Heat-bath dynamics of the paths of a 4-state Markov chain

A doubly infinite sequence of the letters a, b, c, d is a stationary Markov chain, whose transition matrix is [[2,1,2,1], [4,1,0,1], [2,1,2,1], [2,1,2,1]]/6. At rate 1 each site is redrawn given all the others. Bound the generator's gap Δ in equilibrium.

All bounds are rounded outwards (lower ones down, upper ones up). The percentage width comes from the printed bounds, as does the percentage after “at least”, which is rounded down.

Minus the generator is H = Σhᵢ, with projectors hᵢ = 1 − (conditional average over site i). In each context, with a dot for that site, the odds of a:b:c:d are
2:2:2:1 in a·a c·a d·a
2:1:2:1 in a·b a·d c·b c·d d·b d·d
2:0:2:1 in a·c c·c d·c
4:2:0:1 in b·a
4:1:0:1 in b·b b·d
4:0:0:1 in b·c
The moves connect all fillings of 2 or more sites, so only constants are invariant.

Path coupling gives Δ ≥ κ if a one-site difference between two copies always heals faster, by κ, than it spreads. The same update rule extends to forbidden configurations, so the copies may pass through those. The difference heals at rate 1, and spreads at the total variation by which it shifts a neighbour's law. When the site beyond is a, b, c, d, that is:
difference | left | right | worst total
a/b | 5/42, 5/42, 5/42, 5/42 | 2/7, 1/3, 2/5, 1/3 | 109/210
a/c | 2/7, 2/7, 2/7, 2/7 | 0, 0, 0, 0 | 2/7
a/d | 5/42, 5/42, 5/42, 5/42 | 0, 0, 0, 0 | 5/42
b/c | 1/6, 1/6, 1/6, 1/6 | 2/7, 1/3, 2/5, 1/3 | 17/30
b/d | 0, 0, 0, 0 | 2/7, 1/3, 2/5, 1/3 | 2/5
c/d | 1/6, 1/6, 1/6, 1/6 | 0, 0, 0, 0 | 1/6
So κ = 1 − 17/30 = 13/30.

H² is H plus anticommutators, and only nearby ones can be negative. They obey {hᵢ,hⱼ} ≥ −c(hᵢ + hⱼ), with c the largest canonical correlation below 1 between the two sites, given the rest. The leading cases, one for each nonzero value:
context | joint weights | c²
a··a | [[4,4,4,2], [4,2,0,1], [4,4,4,2], [2,2,2,1]] | 4/49
a··b | [[4,2,4,2], [4,1,0,1], [4,2,4,2], [2,1,2,1]] | 2/21
a··c | [[4,0,4,2], [4,0,0,1], [4,0,4,2], [2,0,2,1]] | 4/35
So c ≤ 0.339: H² ≥ (1 − 2c)H gives Δ ≥ 0.322.

The transfer matrix on a, b, c, d is [[2,1,2,1], [4,1,0,1], [2,1,2,1], [2,1,2,1]]/6. From x³(x − 1) = 0 its top eigenvalue is 1, with left vector (7, 3, 5, 3) and right (1, 1, 1, 1). So P(aa) = 7/54, P(ab) = 7/108, P(ac) = 7/54, P(ad) = 7/108, P(ba) = 1/9, P(bb) = 1/36, P(bd) = 1/36, P(ca) = 5/54, P(cb) = 5/108, P(cc) = 5/54, P(cd) = 5/108, P(da) = 1/18, P(db) = 1/36, P(dc) = 1/18, P(dd) = 1/36.

Upper bounds. A test function Σₓe^(ikx)uₓ gives Δ ≤ f/S, its Dirichlet form over its variance, per site. Below, [w] is 1 where the string w occurs and 0 elsewhere. For u = [c] at k = 0, f sums probability × rate × |change|² over one direction of each move that contributes: (c→a)a 5/54 × 2/7 × 1; (c→a)b 5/108 × 1/3 × 1; (c→a)c 5/54 × 2/5 × 1; (c→a)d 5/108 × 1/3 × 1; (c→b)a 5/54 × 2/7 × 1; (c→b)b 5/108 × 1/6 × 1; (c→b)d 5/108 × 1/6 × 1; a(d→c)a 7/324 × 2/7 × 1; a(d→c)b 7/648 × 1/3 × 1; a(d→c)c 7/324 × 2/5 × 1; a(d→c)d 7/648 × 1/3 × 1; c(d→c)a 5/324 × 2/7 × 1; c(d→c)b 5/648 × 1/3 × 1; c(d→c)c 5/324 × 2/5 × 1; c(d→c)d 5/648 × 1/3 × 1; d(d→c)a 1/108 × 2/7 × 1; d(d→c)b 1/216 × 1/3 × 1; d(d→c)c 1/108 × 2/5 × 1; d(d→c)d 1/216 × 1/3 × 1. S is the Fourier sum of the covariances at all distances. The best few distinct bounds from each length of string, with k the best multiple of π/2 or π/3 for each u:
u | mean | covariance at distance 0, 1, … | k | S | f | Δ ≤
[a] | 7/18 | 77/324, −7/324, 0 | π | 91/324 | 23/105 | 0.780
[c] | 5/18 | 65/324, 5/324, 0 | 0 | 25/108 | 104/567 | 416/525
[a] − [b] | 2/9 | 41/81, −11/162, 0 | π | 52/81 | 5239/11340 | 403/560
[b] − [c] | −1/9 | 35/81, 5/81, 0 | 0 | 5/9 | 11/28 | 99/140
[ba] | 1/9 | 8/81, −1/81, 0 | π | 10/81 | 386/2835 | 193/175
[cc] | 5/54 | 245/2916, 65/2916, 5/2916 | 0 | 385/2916 | 523/3402 | 1.17
Optimizing u on 2, 3, 4 sites (11, 41, 153 parameters, 0.1 s) gives Δ ≤ 0.69058, 0.690013, 0.690013.

Lower bounds. Let εₘ be the least nonzero level of m consecutive terms with the worst fixed boundary. Terms more than 1 apart commute, so their products are ≥ 0, and ‖h‖ ≤ 1. Squaring the block and adding its translates, as Knabe did, then gives Δ ≥ (mεₘ − 1)/(m − 1). Gosset and Mozgunov's weights j(m + 1 − j) on the terms give (25/21)(ε₄ − 1/5) at m = 4. A semidefinite program also finds a γ for which H² − γH splits into positive m-term pieces and positive distant products, so Δ ≥ γ.
m | largest matrix | εₘ ≥ | that boundary | Knabe | Gosset–Mozgunov | unknowns in the program | γ | seconds
2 | 15 | 0.6619 | a…c | 0.3238 | 0.3238 | 73 | 0.6846 | 0.09
3 | 56 | 0.6619 | a…c | 0.492 | 0.502 | 1303 | 0.690006 | 1
4 | 209 | 0.6619 | a…c | 0.5492 | 0.549 | – | not run | 0.2

So 0.690006 ≤ Δ ≤ 0.690013, a width of 0.0010% of the upper bound. The level ε₄ ≤ 0.6620, with ≈0, ≈0, 50, 50% of its energy on successive terms (averaged over its degenerate states), lies at least 4.0% below Δ: the ends put it inside the bulk gap.